A moment bootstrap for the ionic t–V model on the frustrated diamond chain at n = 1/6

Spinless fermions move on an infinite one-dimensional lattice with sites A, B and C in each cell. Each cell's bonds, with the far end's cell offset in brackets, are of two types:
  α (sides): A–B, A–C, B–A(1), C–A(1), with t = 1, V = 1
  β (short diagonals): B–C, with t = 0.8, V = 0.8
Coordination numbers are 4 for A, and 3 for B and C.

  H = Σ_bonds [−t T_ij + V n_i n_j] + Σ_sites ε n_i,

with T_ij = c†_i c_j + h.c. and n_i = c†_i c_i. Here ε = −0.5 on A; ε = 0.5 on B and C. There are n = 1/6 fermions per site, or 1/2 per cell, and e is the ground-state energy per site. Which families of operators raise the lower bound on e most?

Bounds on e are rounded outwards (lower ones down, upper ones up). Gaps and percentages come from the rounded bounds.

For any operators O_a, the matrix ⟨O_a† O_b⟩ is positive semidefinite. The expectation values (moments) of a ground state averaged over the symmetries of H obey this. So the least energy of all symmetric moments that do, and that have the given density, is a lower bound, which a sum of squares certifies. Sites are named by position, so B1 is site B of cell 1. The equations of motion
  [c(A1), H] = −[c(B0) + c(C0) + c(B1) + c(C1)] − 0.5 c(A1) + [n(B0) + n(C0) + n(B1) + n(C1)] c(A1),
  [c(B0), H] = −[c(A0) + c(A1)] + 0.5 c(B0) − 0.8 c(C0) + [n(A0) + n(A1)] c(B0) + 0.8 n(C0) c(B0)
suggest which O to try.

Positive density matrices on single bonds, kept throughout, give e ≥ −0.538367. At that optimum the amplitudes g = ⟨c†_i c_j⟩ around site A have Σg² = 4 × 0.177² ≈ 0.125, within Pauli's limit ⟨n⟩(1 − ⟨n⟩) = 0.259 × 0.741 ≈ 0.192. Operators are taken from windows: those of radius 0 to 7, counted in bonds, around the sites A0 B0 hold 2, 6, 9, 12, 15, 18, 21 and 24 sites. Taking as O every c_i and c†_i in the largest window gives −0.494147. With windows of radius 0, 1, 2, 3, 5 and 7 this bound is −0.538367, −0.538366, −0.504244, −0.502507, −0.496293 and −0.494147.

Upper bounds come from trial states. Uncorrelated sites, filled at random so as to minimize just the on-site terms, have energy −1/12. A Hartree–Fock state with about equal densities on equivalent sites gives e ≤ −0.483530. Matrix-product states of bond dimension 16, 40 and 100 give e ≤ −0.484798, −0.484853 and −0.484857. A gap is the distance from a lower bound to −0.484857, relative to the energy −1/12 + 0.484857 ≈ 0.401524 gained over the uncorrelated sites.

Each round now tries every remaining family and keeps the best. One-site operators fill the window of radius 7, and the others that of radius 6, which has 33 bonds. Here a pair i, j is a bond; a triple i, j, k is any three connected sites; l is two bonds from i; ñ_i = n_i − ½. Adjoints are included. The 7-site ρ is the density matrix of the sites A0 B0 C0 A1 B1 C1 A2. A ground state also has ⟨[H, O]⟩ = 0, which is tried for number-conserving O of low degree whose equation needs no new moments. Trials above a size limit were skipped. Each entry is the rise of the rounded lower bound, in percent of the distance 0.009290 from −0.494147 to the upper bound, and 0 stands for anything under 0.05.
family | new moments at first | round 1 | round 2 | round 3
{n_i, c†_i c_j} | 186 | 0 | 0 | 0
c_i c_j | 56 | 0 | 0 | 0
ñ_i c_j | 278 | 45.5 | kept | kept
ñ_i ñ_j | 54 | 0 | 0 | 0
c†_i c_j c_k | 1034 | 0 | not tried | not tried
ñ_i ñ_j c_k | 1077 | 15.3 | not tried | not tried
c_i c_j c_k | 153 | 0 | 0 | 0.2
c†_i c_l | 95 | 0 | 0 | 0
c_i c_l | 53 | 0 | 0 | 0
ñ_i c_l | 263 | 0 | 17.0 | kept
7-site ρ | 492 | 27.1 | 7.7 | 1.0
⟨[H, O]⟩ = 0 | 0 | no equations | 0 | 0
Once ñ_i c_j is in, the gain from ñ_i c_l grows from 0% to 17.0%. Most of what 7-site ρ offered in round 1 is also supplied by ñ_i c_j. Most of what 7-site ρ offered in round 2 is also supplied by ñ_i c_l.

In the ladder each row adds to those above it. The last columns are some uncertified means at one optimum. Sums and limits use their unrounded values.
added | moments | largest matrix | seconds for this solve alone | lower bound | gap | T_ij on α | n_i n_j on α | Σg² | Pauli's limit
bonds only | 6 | 2 | <0.1 | −0.538367 | 13% | 0.353 | 0.000 | 0.125 | 0.192
c_i | 34 | 24 | <0.1 | −0.494147 | 2.3% | 0.320 | 0.000 | 0.102 | 0.192
ñ_i c_j | 312 | 90 | 0.3 | −0.489924 | 1.3% | 0.318 | 0.001 | 0.101 | 0.192
ñ_i c_l | 822 | 150 | 2 | −0.488347 | 0.87% | 0.319 | 0.003 | 0.102 | 0.192
7-site ρ | 1229 | 150 | 4 | −0.488253 | 0.85% | 0.319 | 0.003 | 0.102 | 0.192

From the bound −0.488253 after round 3, leaving out c_i costs 0.001060; ñ_i c_l costs 0.000952; ñ_i c_j costs 0.000716; 7-site ρ costs 0.000094.

The gap 0.003396 of the best bound splits among the terms of H by the difference of their uncertified means:
term | coefficient per site | mean in the bound | in the best trial state | part of the gap
T_ij on α bonds | −4/3 | 0.31915 | 0.31720 | 0.0026
n_i n_j on α bonds | 4/3 | 0.00347 | 0.00407 | 0.0008
Four smaller terms, not listed, make up −0.00001.

Result: −0.488253 ≤ e ≤ −0.484857, a gap of 0.85%.